Casimir bounds for Cu₇ as a 7-site fragment of the face-centred cubic lattice

All 7 sites are Cu²⁺ (s = 1/2). H = Σ J Sᵢ·Sⱼ over 7 bonds (model values, cm⁻¹):
J = 100 on 1–2, 2–3, 3–7, 4–5, 4–6, 5–7, 6–7
Bound E₀, the lowest of its 128 energies, by splitting H into solvable pieces.

Bounds are rounded outwards (lower ones down, upper ones up). Gaps, the slack and its shares come from the printed numbers.

If H is a sum of pieces, E₀ is at least the sum of their lowest eigenvalues. S(A) sums the spins on the sites A, so S(A)² = Σ s(s+1) + 2Σ Sᵢ·Sⱼ. Two such spins of sizes a and b, coupled to c (written a ⊗ b → c), have S(A)·S(B) = [c(c+1) − a(a+1) − b(b+1)]/2. Images are under (5 6).

Minimizing each bond, E₀ ≥ −7×100×(1/2)×(1/2 + 1) = −525. That would need S₇·S(3,5,6) = −3×0.75 = −2.25, below its minimum −1.25.

A star is a site with some of its neighbours. A linear program shares the couplings among stars:
  100 S₇·S(3,5,6) ≥ −100×(1/2)×(3/2 + 1) = −125
  100 S₂·S(1,3) ≥ −100×(1/2)×(1 + 1) = −100
  100 S₄·S(5,6) ≥ −100×(1/2)×(1 + 1) = −100
So E₀ ≥ −125 − 100 − 100 = −325. Bicliques such as S(4,7)·S(5,6) gain nothing.

Any state's mean energy bounds E₀ from above. A collinear state with 2, 4, 7 down satisfies every bond and gives −7×25 = −175. In a coupled state Sᵢ acts as gᵢS(A) (projection theorem), with g = 1 at first. Joining A to B adds the energy K times the product S(A)·S(B), where K = Σ J gᵢgⱼ over the bonds between them:
  Align S(1,3) to 1: g = 1/2.
  Align S(4,7) to 1: g = 1/2.
  Align S(5,6) to 1: g = 1/2.
  S(1,3) with S₂, 1 ⊗ 1/2 → 1/2: product (0.75 − 2 − 0.75)/2 = −1, K = 2×100×(1/2) = 100, energy −100.
  S(4,7) with S(5,6), 1 ⊗ 1 → 0: product (0 − 2 − 2)/2 = −2, K = 4×100×(1/2)×(1/2) = 100, energy −200.
So E₀ ≤ −100 − 200 = −300, with S = 1/2 carried by S(1,2,3).

method | certified E₀ | relative gap to −314.530
7 bonds | ≥ −525.00 | 67%
+ 9 stars | ≥ −325.00 | 3.3%
+ 1 biclique | ≥ −325.00 | 3.3%
+ mixtures of S(A)², S(B)², S(A)·S(B) (<0.1 s) | ≥ −325.00 | 3.3%
SDP, ⟨O†O⟩ ≥ 0 for O linear in the spins (16 moments, <0.1 s) | ≥ −525.01 | 67%
SDP, O quadratic (81 moments, <0.1 s) | ≥ −314.572 | 0.013%
collinear | ≤ −175.00 | 44%
coupled | ≤ −300.00 | 4.6%
diagonalization (blocks ≤ 14, <0.1 s) | −314.531 to −314.530 | 0

Uncertified ⟨Sᵢ·Sⱼ⟩, averaged over images, in the ground state (coupled state in brackets): −0.560 (−0.500) on 1–2, −0.411 (−0.500) on 2–3, −0.314 (0.000) on 3–7, −0.496 (−0.500) on 4–5, −0.434 (−0.500) on 5–7. The last split's slack, −314.53 + 325 = 10.47, divides among its pieces by how far their means in that state (from unrounded correlations) exceed their minima:
piece | mean | minimum | share with images
100 S₇·S(3,5,6) | −118.23 | −125 | 65%
100 S₂·S(1,3) | −97.14 | −100 | 27%
100 S₄·S(5,6) | −99.16 | −100 | 8%

Diagonalization finds S = 1/2 for the ground state. It puts other total spins, led by 3/2, above −206.33, so at least 108.2 cm⁻¹ higher.